Onsager's bound for 40 ions in a round harmonic trap

40 classical point ions move in three dimensions: 20 of kind A (charge q = 3, stiffness s = 1) and 20 of kind B (charge q = 1, stiffness s = 2). A pair at distance r has the energy qq′/r, and the trap gives each particle qsρ²/2, where ρ is its distance from the centre. A charge 4 of the same sign is fixed at the centre. Enclose the lowest energy E₀.

Bounds are rounded outwards (lower ones down, upper ones up). Percentage gaps come from the printed bounds.

Onsager's idea is to smear each charge over a ball of radius a. By Newton's theorem that can only lower the repulsions, and it adds the self-energy 3q²/(5a). The result is a charged fluid, whose energy is convex in its density, so it can't lie below the fluid's equilibrium.

The fluid. A layer that encloses the charge y balances at ρ³ = y/s, and adds (3/2)(sy²)^(1/3) per unit charge, whose integral is 0.9(sy⁵)^(1/3). Stiffer kinds lie inside, with empty gaps between them.
kind | y | ρ | energy
B | 4 to 24 | 1.26 to 2.289 | 215.00
A | 24 to 84 | 2.884 to 4.38 | 1270.30
The total is 1485.30.

Smearing also raises a particle's trap energy by (3/10)qsa². The two costs are least at a³ = q/s, when the ball has the fluid's density, and then total 0.9q²/a. The table uses the unrounded a.
kind | a | cost each | cost in all
A | 1.4422 | 5.61623 | 112.32
B | 0.7937 | 1.13393 | 22.68
Subtracting 135.00 gives E₀ ≥ 1350.30.

The best of 300 numerical descents gives 1350.30 ≤ E₀ ≤ 1358.83. Its particles lie at these ρ:
kind | fluid | crystal | 2a | median distance to the nearest particle of any kind
A | 2.88–4.38 | 20 at 3.59–3.60 | 2.88 | 2.10
B | 1.26–2.29 | 20 at 1.78–1.84 | 1.59 | 1.39

Overlapping balls account for 0.1% of the gap (uncertified, from unrounded values): 20 AA pairs within 2.88, the closest at 2.76 (under 0.1%); 34 AB pairs within 2.24, the closest at 2.07 (under 0.1%) and 43 BB pairs within 1.59, the closest at 1.35 (0.1%). The rest is the smeared crystal's energy above the fluid's. Relative to the correlation energy, 126.5, by which the crystal undercuts the 1485.30 of the fluid, the gap is 6.7%. Other shapes, each at its best size, do no better:
smearing | lower bound | gap
hollow spheres | 1343.5 | 12%
Gaussian clouds | 1345.7 | 10%
balls of one radius, 1.26 | 1342.4 | 13%

By the virial theorem the trap holds a third of E₀, so in any ground state its energy is between 450.10 and 452.95.